Barta's bound for the XY model on a triangulated polyhedron with 17 vertices

For 17 spins 1/2, H = Σ (−SᵢˣSⱼˣ − SᵢʸSⱼʸ) over 45 bonds: the path 1–2–…–17, 1–4, 1–6, 1–7, 2–4, 2–7, 2–16, 2–17, 3–12, 3–16, 4–6, 4–12, 5–11, 5–12, 6–9, 6–11, 7–9, 7–17, 8–14, 8–17, 9–11, 9–14, 10–13, 10–14, 11–13, 12–16, 13–15, 13–16, 14–17, 15–17. Bound the lowest energy E with total Sᶻ = 1/2, and the step from E to the lowest energy with Sᶻ = 3/2.

Bounds are rounded outwards (lower ones down, upper ones up) unless marked “about”, and the stars' minima are rounded down. Errors and the step's range come from the printed bounds.

Every exchange element is −1/2, though the graph has odd loops, so E ≥ min Hψ/ψ for any ψ > 0 on the 24,310 configurations with 8 spins down. If a counts antiparallel bonds, ψ = 1 has Hψ/ψ = −0.5a. As a is at most 30 and averages 45×2×8×9/(17×16) = 405/17, −15 ≤ E ≤ −11.911.

Take ψ = tᵃ with t = 1.08. Exchanging an antiparallel bond's spins adds −½t^(the change in a) to the diagonal energy. The worst configuration at each a:
a | configurations | down spins of the worst | Hψ/ψ
30 | 316 | {2,4,7,9,11,12,14,15} | −½(6 + 24t⁻²) ≥ −13.289
28 | 2535 | {4,6,7,9,12,13,14,16} | −½(18 + 10t⁻²) ≥ −13.287
26 | 6135 | {2,3,6,7,9,11,13,15} | −½(8t² + 12 + 6t⁻²) ≥ −13.238
24 | 6793 | {1,3,4,8,9,12,13,14} | −½(2t⁴ + 10t² + 10 + 2t⁻²) ≥ −13.050
22 | 4704 | {1,3,4,8,10,12,13,14} | −½(2t⁴ + 18t² + 2) ≥ −12.859
20 | 2457 | {1,2,3,4,8,9,10,14} | −½(10t⁴ + 6t² + 4) ≥ −12.302
18 | 905 | {1,2,3,6,7,9,10,11} | −½(2t⁶ + 9t⁴ + 5t² + 1 + t⁻²) ≥ −11.554
16 | 366 | {1,2,3,4,6,7,9,10} | −½(4t⁶ + 8t⁴ + 3t² + 1) ≥ −10.866
14 | 93 | {1,2,3,4,6,7,8,9} | −½(4t⁶ + 9t⁴ + t²) ≥ −9.880
12 | 6 | {1…7,12} | −½(3t⁶ + 7t⁴ + 2t²) ≥ −8.309
So E ≥ −13.289. Raising t worsens the row a = 26, and lowering it a = 30. Numerically, those values of a hold 36% and 3.8% of the true state's weight.

For comparison, a star of d bonds with Sᶻ = m has its lowest level at −Δ/4 − ½√((d+1)²/4 + (Δ² − 1)m²) if |m| ≤ (d − 1)/2, where Δ = 0 is the zz coupling. Its polarized states, at Δd/4, lie higher. H is half the sum of the stars of 4 and 6 bonds around every site, with the minima −½√(2.5² − 1×0.5²) and −½√(3.5² − 1×0.5²), so E ≥ ½(−6×1.225 − 11×1.733) = −13.2065.

The eigenvector certifies −12.39448 ≤ E ≤ −12.39447. Barta's and Rayleigh's bounds, each optimized, with parameters counted after symmetry and errors relative to that upper end:
  tᵃ (1 parameter, 0.1 s): −13.254 (6.9%) and −12.346 (0.39%)
  a factor per bond and site (9 parameters, 0.2 s): −13.057 (5.3%) and −12.357 (0.30%)
  + pairs at distance 2 (19 parameters, 0.5 s): −12.554 (1.3%) and −12.39380 (0.0054%)
  + all pairs (20 parameters, 0.4 s): −12.535 (1.1%) and −12.39392 (0.0044%)
Rayleigh's best t is about 1.118, and at its unrounded value Barta's bound is about −13.8.

With 7 spins down, such functions give [−12.208, −12.05282]. So by them alone the step lies between −12.208 + 12.39392 = 0.18592 and −12.05282 + 12.535 = 0.48218. That sector's eigenvector certifies [−12.05339, −12.05338], and the two eigenvectors narrow the difference to [0.34108, 0.3411].